Exactly solvable pieces for the SU(4) Heisenberg model on a modulated face-centred cubic lattice, J = (1, 1/3, 1, 3/4)

SU(4) spins, each with four colours, sit on an infinite face-centred cubic lattice with a periodic pattern of couplings. Its 3D cell has two sites (A1, A2), and A2(−1,0,0) is A2 shifted by (−1,0,0) cells. Each cell's twelve bonds form four classes of equivalent bonds:
class 1, J₁ = 1: A1–A2, A1–A2(−1,0,0), A1–A2(0,0,−1), A1–A2(−1,0,−1) (making sheets)
class 2, J₂ = 1/3: A1–A1(0,0,1), A2–A2(0,0,1) (making chains)
class 3, J₃ = 1: A1–A2(0,1,0), A1–A2(−1,1,0), A1–A2(0,1,−1), A1–A2(−1,1,−1) (making sheets)
class 4, J₄ = 3/4: A1–A1(1,0,0), A2–A2(1,0,0) (making chains)
At these couplings classes 1 and 3 are also equivalent to each other, but only symmetries that keep each class are used.
H = Σ J Pᵢⱼ counts each bond once, and Pᵢⱼ swaps two sites' colours. Bound the ground-state energy per site, e.

Decimal bounds are rounded outwards (lower ones down, upper ones up). Gaps and percentages come from the printed numbers.

Let pₖ be the mean of ⟨P⟩ over class k. The classes have 2, 1, 2 and 1 bonds per site, so e = 2p₁ + (1/3)p₂ + 2p₃ + (3/4)p₄. An operator inequality on a small piece, averaged over its symmetry copies, constrains p₁, p₂, p₃ and p₄ in any state. Minimizing e under such constraints gives a lower bound. A piece's sites are numbered as listed. The sum C of all swaps within a set equals Σ (column − row) over the boxes of its Young diagram, which has at most four rows, and subsets' diagrams combine by the Littlewood–Richardson rule. Diagrams are given by row lengths, in the order of the C terms.

Single bonds allow −1 ≤ p₁, p₂, p₃, p₄ ≤ 1, so e ≥ −61/12, with the optimum p = (−1, −1, −1, −1).

Stars.
(a) On the ten-arm star {A1, A2, A1(1,0,0), A1(−1,0,0), A2(−1,0,0), A2(0,1,0), A2(0,0,−1), A2(−1,1,0), A2(−1,0,−1), A2(0,1,−1), A2(−1,1,−1)}, P₁₂+P₁₃+P₁₄+P₁₅+P₁₆+P₁₇+P₁₈+P₁₉+P₁,₁₀+P₁,₁₁ = C(1…11) − C(2…11) has minimum −3, at [4,3,3,1] [4,3,3] (C = 0, 3), [4,4,2,1] [4,4,2] (C = 2, 5), [5,3,2,1] [5,3,2] (C = 4, 7) and others, and next −2. Its bonds 1–2, 1–5, 1–7, 1–9 (class 1), 1–6, 1–8, 1–10, 1–11 (class 3) and 1–3, 1–4 (class 4) give 4p₁ + 4p₃ + 2p₄ ≥ −3, which the last optimum's −10 violates.
(b) The ten-arm star {A1, A2, A1(0,0,1), A1(0,0,−1), A2(−1,0,0), A2(0,1,0), A2(0,0,−1), A2(−1,1,0), A2(−1,0,−1), A2(0,1,−1), A2(−1,1,−1)} has the levels of (a). Its bonds 1–2, 1–5, 1–7, 1–9 (class 1), 1–3, 1–4 (class 2) and 1–6, 1–8, 1–10, 1–11 (class 3) give 4p₁ + 2p₂ + 4p₃ ≥ −3, which the last optimum's −10 violates.
(c) On the twelve-arm star {A1, A2, A1(1,0,0), A1(−1,0,0), A1(0,0,1), A1(0,0,−1), A2(−1,0,0), A2(0,1,0), A2(0,0,−1), A2(−1,1,0), A2(−1,0,−1), A2(0,1,−1), A2(−1,1,−1)}, P₁₂+P₁₃+P₁₄+P₁₅+P₁₆+P₁₇+P₁₈+P₁₉+P₁,₁₀+P₁,₁₁+P₁,₁₂+P₁,₁₃ = C(1…13) − C(2…13) has minimum −3, at [4³,1] [4³] (C = 3, 6), [5,4,3,1] [5,4,3] (C = 6, 9), [5,5,2,1] [5,5,2] (C = 9, 12) and others, and next −2. Its four class-1, two class-2, four class-3 and two class-4 bonds give 4p₁ + 2p₂ + 4p₃ + 2p₄ ≥ −3, which the last optimum's −12 violates.
By (a), (b) and (c), e = (1/3)(4p₁ + 4p₃ + 2p₄) + (1/8)(4p₁ + 2p₂ + 4p₃) + (1/24)(4p₁ + 2p₂ + 4p₃ + 2p₄) ≥ −1 − 3/8 − 1/8 = −3/2, now at p = (0, 0, −3/4, 0).

Simplices gain nothing, as p = (0, 0, −3/4, 0) still satisfies all 6 inequalities kept for these pieces, which aren't listed here.

Complete multipartite pieces.
(d) On the complete bipartite graph of 2 + 4 sites {A1, A2, A1(1,0,0), A1(0,0,1), A2(−1,0,0), A2(0,0,−1)}, P₁₃+P₁₄+P₁₅+P₁₆+P₂₃+P₂₄+P₂₅+P₂₆ = C(1…6) − C(3…6) − C(1,2) has minimum −4, at [2,2,1,1] [2,2] [1,1] (C = −5, 0, −1), [3,1³] [3,1] [1,1] (C = −3, 2, −1), [2,2,1,1] [2,1,1] [2] (C = −5, −2, 1) and others, and next −3. Its bonds 1–5, 1–6, 2–3, 2–4 (class 1), 1–4, 2–6 (class 2) and 1–3, 2–5 (class 4) give 4p₁ + 2p₂ + 2p₄ ≥ −4, which the last optimum's 0 satisfies.
They gain nothing, as p = (0, 0, −3/4, 0) still satisfies all 21 inequalities kept for these pieces. The others aren't listed here.

Pieces with weighted inner bonds gain nothing, as p = (0, 0, −3/4, 0) still satisfies all 417 inequalities kept for these pieces, which aren't listed here.

Trial states give upper bounds.
A group of n sites, antisymmetrized in n colours, has P = −1 inside. Between groups of n and m sites with s colours in common, ⟨P⟩ = s/(nm).
Colour {A1} with 1 and {A2, A1(0,0,1), A2(−1,0,0)} with 2,3,4, and repeat by (1,0,1), (1,0,−1) and (0,1,0). Then p₁ = (2 × (−1) + 4 × 0 + 2 × 1/3)/8 = −1/6, p₂ = (2 × 0 + 2 × 1/3)/4 = 1/6, p₃ = (4 × 0 + 4 × 1/3)/8 = 1/6 and p₄ = (−1 + 2 × 0 + 1/3)/4 = −1/6, so e ≤ −5/72 < −0.0694.
Colour {A1, A2, A1(1,0,0), A2(0,0,−1)} with 1,2,3,4, and repeat by (1,0,1), (1,0,−1) and (0,1,0). Then p₁ = (4 × (−1) + 4 × 1/4)/8 = −3/8, p₂ = (−1 + 3 × 1/4)/4 = −1/16, p₃ = 1/4 and p₄ = (−1 + 3 × 1/4)/4 = −1/16, so e ≤ −61/192 < −0.3177.
Random colours have e = 61/48, and the second state gains 305/192 on that.

Each row keeps the pieces above it, except in the last column. Gaps run from the exact fractions above to the −61/192 of the second state, relative to that gain.
pieces added | inequalities kept for these pieces (the strongest for each left side) | e ≥ | gap | e ≥ from these and single bonds
single bonds | 8 | −5.0834 | 300% | −5.0834
stars | 48 | −1.5000 | 74% | −1.5000
simplices | 6 | −1.5000 | 74% | −5.0834
complete multipartite pieces | 21 | −1.5000 | 74% | −2.7500
pieces with weighted inner bonds | 417 | −1.5000 | 74% | −2.6667
The last column also rests on:
  4p₁ + 4p₃ ≥ −4, from equal weights on the complete bipartite graph of 2 + 4 sites {A1, A1(1,0,0), A2, A2(0,1,0), A2(0,0,−1), A2(0,1,−1)}
  2p₂ + 4p₃ + 2p₄ ≥ −4, from equal weights on the complete bipartite graph of 2 + 4 sites {A1, A2(0,1,0), A1(1,0,0), A1(0,0,1), A2(−1,1,0), A2(0,1,−1)}
  8p₁ − p₂ + 4p₃ ≥ −7, from weights 2 (1–3, 1–4, 1–5, 2–3, 2–4, 2–5) and −1 (1–2) on the 5-site piece {A1, A1(0,0,1), A2, A2(−1,0,0), A2(0,1,0)}
  4p₁ − p₂ + 8p₃ ≥ −7, from weights 2 (1–3, 1–4, 1–5, 2–3, 2–4, 2–5) and −1 (1–2) on the 5-site piece {A1, A1(0,0,1), A2, A2(0,1,0), A2(−1,1,0)}
  8p₁ + 4p₂ + 8p₃ + 4p₄ ≥ −10, from weights 2 (1–2, 1–3, 1–4, 1–5, 1–6, 1–7, 1–8, 1–9) and 1 (2–4, 2–5, 3–4, 3–5, 6–8, 6–9, 7–8, 7–9) on the 9-site piece {A1, A2, A2(−1,0,−1), A2(−1,0,0), A2(0,0,−1), A2(0,1,0), A2(−1,1,−1), A2(−1,1,0), A2(0,1,−1)}
  for complete multipartite pieces, e = (5/12)p₄ + (1/12)(4p₁ + 2p₂ + 2p₄) + (5/12)(4p₁ + 4p₃) + (1/12)(2p₂ + 4p₃ + 2p₄) ≥ −5/12 − 1/3 − 5/3 − 1/3 = −11/4
  for pieces with weighted inner bonds, e = (1/4)p₄ + (1/12)(8p₁ − p₂ + 4p₃) + (1/12)(4p₁ − p₂ + 8p₃) + (1/8)(8p₁ + 4p₂ + 8p₃ + 4p₄) ≥ −1/4 − 7/12 − 7/12 − 5/4 = −8/3
Of the inequalities kept in all rows together, 483 aren't printed above, as no bound in the table needs them.

So −1.5000 ≤ e ≤ −0.3177. The second state leaves slack 19/8 in (a), 19/8 in (b) and 9/4 in (c). Multiplied by 1/3, 1/8 and 1/24, that is 67%, 25% and 8% of the gap of 227/192.

Varying J₃ alone also uses:
  4p₁ + 2p₄ ≥ −3, from equal weights on the six-arm star {A1, A2, A1(1,0,0), A1(−1,0,0), A2(−1,0,0), A2(0,0,−1), A2(−1,0,−1)}
  4p₁ + 2p₂ ≥ −3, from equal weights on the six-arm star {A1, A2, A1(0,0,1), A1(0,0,−1), A2(−1,0,0), A2(0,0,−1), A2(−1,0,−1)}
  4p₃ + 2p₄ ≥ −3, from equal weights on the six-arm star {A1, A1(1,0,0), A1(−1,0,0), A2(0,1,0), A2(−1,1,0), A2(0,1,−1), A2(−1,1,−1)}
  2p₂ + 4p₃ ≥ −3, from equal weights on the six-arm star {A1, A1(0,0,1), A1(0,0,−1), A2(0,1,0), A2(−1,1,0), A2(0,1,−1), A2(−1,1,−1)}
  4p₁ + 4p₃ ≥ −3, from equal weights on the eight-arm star {A1, A2, A2(−1,0,0), A2(0,1,0), A2(0,0,−1), A2(−1,1,0), A2(−1,0,−1), A2(0,1,−1), A2(−1,1,−1)}
  4p₁ + 2p₂ + 2p₄ ≥ −3, from equal weights on the eight-arm star {A1, A2, A1(1,0,0), A1(−1,0,0), A1(0,0,1), A1(0,0,−1), A2(−1,0,0), A2(0,0,−1), A2(−1,0,−1)}
The bound is then a broken line:
J₃ | optimal p | e ≥
0 to 1 | (−3/4, 0, 0, 0) | −3/2
1 to 2 | (0, 0, −3/4, 0) | −(3/2)J₃